How much charge puts CaH²⁰⁺'s 1sσ level at −200?

An electron in ℝ³ has H = −½Δ − λ(20/r_A + 1/r_B) in atomic units, with A and B fixed 0.15 apart. 1sσ is the lowest level with axial angular momentum 0. We enclose the coupling λ at which its energy is −200.

Bounds are rounded outwards (lower ones down, upper ones up), and the denominator ⟨P·WP⟩ is rounded down. Gaps come from the printed bounds.

Put ξ = (r_A+r_B)/0.15, η = (r_B−r_A)/0.15 and ψ = e^(−1.5ξ)P(ξ,η). Times 2r_Ar_B, the equation becomes LP = λWP, with W = 3.15ξ + 2.85η ≥ 0.3 and
LP = −(ξ²−1)(P_ξξ − 3P_ξ) − 2ξ(P_ξ − 1.5P) − (1−η²)(P_ηη − 2.25P) + 2ηP_η.
L is symmetric for the weight e^(−3ξ), under which ξ and η are independent, with ⟨ξ⟩ = 4/3, ⟨ξ²⟩ = 17/9, ⟨η²⟩ = 1/3, ⟨η⁴⟩ = 1/5, ⟨η⁶⟩ = 1/7, ⟨η⁸⟩ = 1/9, ⟨η¹⁰⟩ = 1/11 and ⟨η¹²⟩ = 1/13.

λ is the lowest eigenvalue of this problem, and Temple's bound needs a floor ρ under the second. The values of 1/λ are the eigenvalues of the attraction relative to −½Δ + 200. For one charge Z they are (1/20)Z times 1 (once), 1/2, 1/3, …, from hydrogen's levels at m = 0. By Weyl's inequality, the sum's second is at most A's second plus B's first. So 1/λ₂ ≤ (1)(1/2) + (1/20)(1), and ρ = 20/11 will do. Adding the two top ones already gives λ ≥ 20/21.

L acts as
L(1) = 2.25 + 3ξ − 2.25η²,
L(η) = 4.25η + 3ξη − 2.25η³,
L(η²) = −2 + 8.25η² + 3ξη² − 2.25η⁴,
L(η³) = −6η + 14.25η³ + 3ξη³ − 2.25η⁵,
L(η⁴) = −12η² + 22.25η⁴ + 3ξη⁴ − 2.25η⁶,
so P = 12 + 17η + 13η² + 7η³ + 2η⁴ has LP = 1 + 36ξ + 30.25η + 51ξη + 56.25η² + 39ξη² + 61.5η³ + 21ξη³ + 15.25η⁴ + 6ξη⁴ − 15.75η⁵ − 4.5η⁶ and WP = 37.8ξ + 34.2η + 53.55ξη + 48.45η² + 40.95ξη² + 37.05η³ + 22.05ξη³ + 19.95η⁴ + 6.3ξη⁴ + 5.7η⁵.
Then ⟨P·LP⟩/⟨P·WP⟩ ≈ 2692.025/2736.819, the mean, is between 0.98363 and 0.98364, so λ ≤ 0.98364. The residual f = LP − 0.98WP is
1 − 1.044ξ − 3.266η − 1.479ξη + 8.769η² − 1.131ξη² + 25.191η³ − 0.609ξη³ − 4.301η⁴ − 0.174ξη⁴ − 21.336η⁵ − 4.5η⁶.
Averaged over η, f² is about 9.962 − 10.82ξ + 3.408ξ², and its exact coefficients give ⟨f²⟩ ≤ 1.98. The variance is at most ⟨f²/W⟩/⟨P·WP⟩, and W ≥ 0.3 puts that under 1.98/(0.3×2736.819) ≤ 0.00242. Temple's bound, mean − variance/(ρ − mean), is λ ≥ 0.98363 − 0.00242/(20/11 − 0.98364) ≥ 0.9807.

Goerisch's device recovers what W ≥ 0.3 wastes: for any polynomial w, ⟨f²/W⟩ ≤ 2⟨fw⟩ − ⟨Ww²⟩ + ⟨(f−Ww)²⟩/0.3. From 6.60 at w = 0, the best w of degrees (0,1) in ξ and η gives 6.17 (λ ≥ 0.98092), (1,2) gives 4.73 (λ ≥ 0.98155), (1,4) gives 1.16 (λ ≥ 0.98312), (2,6) gives 0.437 (λ ≥ 0.98343) and (4,8) gives 0.412 (λ ≥ 0.98344).

At w = 0, dropping any term but the 12 from 12 + 17η + 13η² + 7η³ + 2η⁴ leaves only λ ≤ 1.17 without 17η, only λ ≤ 1.05 without 13η², [0.584, 0.996] without 7η³ and [0.941, 0.985] without 2η⁴.

Lehmann's method maximizes Temple's bound over all P of given degrees in ξ and η, still with ρ = 20/11. The small w has the same degrees as P, and the large w, which the gap refers to, one more in ξ and two more in η. Each row raises whichever degree turns out to help more.
degrees | λ ≥ (small w) | λ ≥ (large w) | λ ≤ | gap/λ | time
(0,0) | none | 0.303 | 1.310 | 102% | 2 ms
(0,1) | 0.436 | 0.937 | 1.038 | 10% | 3 ms
(0,2) | 0.927 | 0.975 | 0.989 | 1.4% | 4 ms
(0,3) | 0.9761 | 0.9822 | 0.9839 | 0.17% | 6 ms
(0,4) | 0.98248 | 0.98344 | 0.98362 | 0.018% | 9 ms
(0,5) | 0.982919 | 0.983532 | 0.983606 | 0.0075% | 10 ms
(1,5) | 0.9835383 | 0.9835753 | 0.9835834 | 0.00082% | 30 ms
(2,5) | 0.9835712 | 0.9835795 | 0.9835829 | 0.00035% | 80 ms
(2,6) | 0.98357916 | 0.98358204 | 0.98358266 | 6.3×10⁻⁵% | 0.1 s

By scaling, charges 20 and 1 at the distance 0.15λ have the energy (−200)/λ². By the virial theorem, distance times energy falls as they part, so CaH²⁰⁺ at 0.15 has 1sσ below (−200)/0.983583 ≤ −203.3.